Pair binding on a ring of 8 sites in the repulsive Hubbard model, over a range of U

The eight sites have one orbital each, and the eight bonds are 1–2–…–8 and 1–8. The Hamiltonian is H = −t Σ hᵢⱼ + U Σ nᵢ↑nᵢ↓, where hᵢⱼ = Σσ (c†ᵢσ cⱼσ + h.c.) hops along a bond. Here t = 1, so energies are in units of t.

E(N) is the lowest energy of this finite model with N electrons, and Δ = E(8) + E(6) − 2E(7) is negative when a pair binds. What is its sign throughout 3 ≤ U ≤ 12?

Lower bounds are rounded down, intervals where Δ's sign is proved are rounded inwards, and those that contain a change of sign outwards. Percentages come from the printed intervals.

The one-electron levels are ±2, ±1.414 (twice) and 0 (twice), so seven free electrons leave an open shell, with one in the two orbitals at 0. Values on a grid prove nothing in between, but each E is a minimum of functions linear in U, and so is concave. It therefore lies above the chord through any two lower bounds, between their points, and below the straight line ⟨H(U)⟩ of any one trial state, whose slope is that state's number of doubly occupied sites. The lower bounds below come from verified Cholesky factorizations (the numbers of multiplets are 3136 for N = 6, 3920 for N = 7 and 4900 for N = 8; 100 s in all), and the lines from the lowest state at each point, rounded upwards.

U | E(6) ≥ | line above E(6) | E(7) ≥ | line above E(7) | E(8) ≥ | line above E(8)
3 | −7.1804 | −8.8958 + 0.5719U | −6.2837 | −8.6195 + 0.7787U | −5.4667 | −8.3904 + 0.9747U
4 | −6.6722 | −8.4702 + 0.4496U | −5.5975 | −8.0005 + 0.6008U | −4.6036 | −7.6411 + 0.7595U
5 | −6.2721 | −8.0474 + 0.3551U | −5.0681 | −7.3904 + 0.4645U | −3.9323 | −6.8849 + 0.5906U
6 | −5.9545 | −7.6545 + 0.2834U | −4.6569 | −6.8362 + 0.3633U | −3.4088 | −6.1845 + 0.4627U
7 | −5.6996 | −7.3026 + 0.2291U | −4.3328 | −6.3529 + 0.2886U | −2.9962 | −5.5671 + 0.3673U
7.5 | −5.5907 | −7.1428 + 0.207U | −4.1961 | −6.1375 + 0.2589U | −2.8223 | −5.2909 + 0.3292U
8 | −5.4921 | −6.9933 + 0.1877U | −4.0733 | −5.9385 + 0.2332U | −2.6662 | −5.0355 + 0.2962U
9 | −5.3211 | −6.7234 + 0.1559U | −3.8619 | −5.5846 + 0.1915U | −2.3980 | −4.5816 + 0.2427U
9.4 | −5.2609 | −6.6254 + 0.1452U | −3.7882 | −5.4579 + 0.1777U | −2.3046 | −4.4192 + 0.225U
10 | −5.1782 | −6.4882 + 0.1311U | −3.6872 | −5.2819 + 0.1595U | −2.1767 | −4.1939 + 0.2018U
11 | −5.0573 | −6.283 + 0.1115U | −3.5406 | −5.0215 + 0.1347U | −1.9915 | −3.8613 + 0.17U
12 | −4.9540 | −6.1033 + 0.0958U | −3.4162 | −4.7961 + 0.1151U | −1.8345 | −3.5741 + 0.145U

The lines above E(7) from U = 11 and 12 meet at U ≈ 11.500, at a height of −3.4725. The rival chord, under the mean of E(6) and E(8), is at −3.4593 there and clears both ends too, so Δ > 0 on that whole interval. Between U = 4 and 3, the chord under E(7) minus the line −8.05565 + 0.60455U above the mean of E(6) and E(8) goes from 0.03995 to −0.0417, which gives Δ < 0 from 4 down to 3.52. Between U = 9 and 8, the chord under the mean of E(6) and E(8) minus the line −5.5846 + 0.1915U above E(7) goes from 0.00155 to −0.02655, which gives Δ > 0 from 9 down to 8.95. The points were chosen one at a time, each near the middle of a stretch that was still open, skipping any where Δ is numerically near 0 at both ends. Using every interval's chords and the lines from its two ends, they decide this much:

point added | proved | share of the range left open
3 and 12 | Δ < 0 on (3, 3.08); Δ > 0 on (11.91, 12) | 98%
8 | Δ < 0 on (3, 3.11) and (7.98, 8.07); Δ > 0 on (11.64, 12) | 94%
6 | Δ < 0 on (3, 3.17), (5.86, 6.29) and (7.89, 8.07); Δ > 0 on (11.64, 12) | 87%
10 | Δ < 0 on (3, 3.17), (5.86, 6.29) and (7.89, 8.11); Δ > 0 on (9.78, 10.52) and (11.23, 12) | 74%
4 | Δ < 0 on (3, 3.45), (3.52, 4.29), (5.76, 6.29) and (7.89, 8.11); Δ > 0 on (9.78, 10.52) and (11.23, 12) | 61%
9 | Δ < 0 on (3, 3.45), (3.52, 4.29), (5.76, 6.29) and (7.89, 8.18); Δ > 0 on (8.95, 9.16), (9.59, 10.52) and (11.23, 12) | 56%
7 | Δ < 0 on (3, 3.45), (3.52, 4.29), (5.76, 7.37) and (7.69, 8.18); Δ > 0 on (8.95, 9.16), (9.59, 10.52) and (11.23, 12) | 42%
5 | Δ < 0 on (3, 3.45), (3.52, 7.37) and (7.69, 8.18); Δ > 0 on (8.95, 9.16), (9.59, 10.52) and (11.23, 12) | 26%
11 | Δ < 0 on (3, 3.45), (3.52, 7.37) and (7.69, 8.18); Δ > 0 on (8.95, 9.16) and (9.59, 12) | 18%
9.4 | Δ < 0 on (3, 3.45), (3.52, 7.37) and (7.69, 8.18); Δ > 0 on (8.95, 12) | 13%
7.5 | Δ < 0 on (3, 3.45) and (3.52, 8.18); Δ > 0 on (8.95, 12) | 9.3%

Δ changes sign somewhere in 8.18 ≤ U ≤ 8.95. Repulsion alone thus binds a pair here: at U = 4, two copies of the cluster gain at least 0.0799 (in units of t) by holding 6 and 8 electrons instead of 7 each.